Bounds on the charge gap of indole in the extended Hubbard model

The molecule is C₈H₇N, with the SMILES c1ccc2[nH]ccc2c1. Its nine heavy atoms, numbered in that order, have one π orbital each, and the 10 bonds are 1–2–…–9, 1–9 and 4–8. The Hamiltonian is H = −t Σ hᵢⱼ + Σ εᵢnᵢ + U Σ nᵢ↑nᵢ↓ + V Σ (nᵢ − zᵢ)(nⱼ − zⱼ), where hᵢⱼ = Σσ (c†ᵢσ cⱼσ + h.c.) hops along a bond. Here t = 1, U = 3 and V = 0.5 on the bonds, so energies are in units of t. The site energy εᵢ is −3 on nitrogen 5, and 0 elsewhere. The core charge zᵢ is 2 on atom 5, and 1 elsewhere.

E(N) is the lowest energy of this finite lattice model with N π electrons and any spin. We bound Δ = E(11) + E(9) − 2E(10), the model's ionization energy less its electron affinity.

Bounds are rounded outwards (lower ones down, upper ones up). Differences and percentages come from the printed numbers.

The Hückel levels are −3.6480, −1.9899, −1.3666, −0.9065, −0.6251, 0.8211, 1.1035, 1.4601 and 2.1514, so 10 free electrons close a shell below a gap of 1.4462. Atom by atom, the frontier orbitals are (0.02, 0.39, 0.22, −0.25, −0.13, 0.55, 0.47, −0.25, −0.38) at −0.6251 and (0.08, 0.39, −0.40, −0.07, 0.15, −0.53, 0.28, 0.30, −0.46) at 0.8211. The interaction alone is least for occupations such as 111111111, 111211111 and 111212111, with 9, 10 and 11 electrons.

energy | N = 9 | N = 10 | N = 11 | second difference
free electrons | −16.4471 | −17.0722 | −16.2511 | 1.4462
least interaction energy | 0 | 2.5 | 5 | 0
best determinant found (upper bounds) | −10.170 | −9.267 | −6.788 | 1.576
Lanczos vector (upper bounds) | −10.901 | −10.114 | −7.466 | 1.861

The Lanczos vectors have spins 1/2, 0 and 1/2. To prove Δ > 0, lower bounds on E(9) and E(11) must add up to more than 2×(−10.114) = −20.228. For each N we minimize ⟨H⟩ over moments for which ⟨A†B⟩ is a positive semidefinite matrix and ⟨A†(Σnᵢ − N)⟩ = 0, and verify the dual solution in interval arithmetic. For N = 9 and 11 every multiplet has a member with total Sᶻ = ½, so that is fixed too. Rung 0 draws A and B from 1, cᵢσ, nᵢ, nᵢ↑nᵢ↓, cᵢ↑cᵢ↓ and the spins Sᵢ, and each later rung adds a family, all together with adjoints, spin-rotated images and i ↔ j.

rung | added | most moments | seconds | E(9) ≥ | E(10) ≥ | E(11) ≥ | Δ ≥ | Δ ≤
0 | – | 495 | 0.6 | −14.899 | −14.196 | −10.702 | −5.373 | 10.025
1 | nᵢ↓cᵢ↑ on the 9 atoms | 711 | 1 | −12.325 | −11.283 | −8.830 | −0.927 | 4.199
2 | c†ᵢσ cⱼσ′ and cᵢσ cⱼσ′ on the 10 bonds | 2091 | 16 | −11.658 | −10.640 | −8.097 | 0.473 | 2.913
3 | Sᶻᵢcⱼ↑ + S⁻ᵢcⱼ↓ on the 10 bonds | 2907 | 32 | −11.404 | −10.415 | −7.908 | 0.916 | 2.463
4 | nᵢcⱼ↑ on the 10 bonds | 4287 | 84 | −11.261 | −10.294 | −7.760 | 1.207 | 2.221

Rung 2 is the first to prove Δ > 0. By the last, 10 electrons are favoured over both 9 and 11 for every chemical potential between −10.114 + 11.261 = 1.147 and −7.760 + 10.114 = 2.354. The last brackets on the three energies are 0.360, 0.180 and 0.294 wide, which makes that on Δ 1.014 wide, or 54% of the trial states' |Δ|.

Rung 3 gives these bounds when it is told less about the sector.

rung 3 with | E(9) ≥ | E(10) ≥ | E(11) ≥ | Δ ≥ | Δ ≤
no condition on Sᶻ | −11.496 | −10.415 | −7.998 | 0.734 | 2.463
only ⟨Σnᵢ⟩ = N | −11.496 | −10.415 | −7.999 | 0.733 | 2.463

These are some of the last rung's uncertified moments, with the trial states' in brackets.

moment | N = 9 | N = 10 | N = 11
⟨n₁⟩ | 0.939 (0.977) | 1.025 (1.021) | 1.126 (1.081)
⟨n₂⟩ | 0.927 (0.926) | 1.022 (1.017) | 1.155 (1.172)
⟨n₃⟩ | 0.918 (0.911) | 1.026 (1.022) | 1.165 (1.198)
⟨n₄⟩ | 0.943 (0.979) | 1.036 (1.035) | 1.135 (1.080)
⟨n₅⟩ | 1.573 (1.583) | 1.737 (1.748) | 1.798 (1.793)
⟨n₆⟩ | 0.905 (0.851) | 1.042 (1.045) | 1.166 (1.179)
⟨n₇⟩ | 0.931 (0.893) | 1.060 (1.065) | 1.148 (1.153)
Σ⟨nᵢ↑nᵢ↓⟩ | 1.546 (1.686) | 2.132 (2.214) | 2.737 (2.853)

For other values of V rung 2 gives:

V | E(9) | E(10) | E(11) | Δ ≥ | trial Δ | Δ ≤
0 | [−11.082, −10.399] | [−10.016, −9.537] | [−7.547, −6.987] | 0.445 | 1.688 | 2.646
0.375 | [−11.500, −10.763] | [−10.472, −9.959] | [−7.945, −7.336] | 0.473 | 1.819 | 2.845
0.75 | [−12.002, −11.207] | [−11.007, −10.452] | [−8.428, −7.753] | 0.474 | 1.944 | 3.054
1.5 | [−13.457, −12.535] | [−12.506, −11.807] | [−9.770, −8.905] | 0.387 | 2.174 | 3.572
3 | [−21.664, −21.069] | [−20.376, −19.528] | [−16.377, −15.333] | 1.015 | 2.654 | 4.350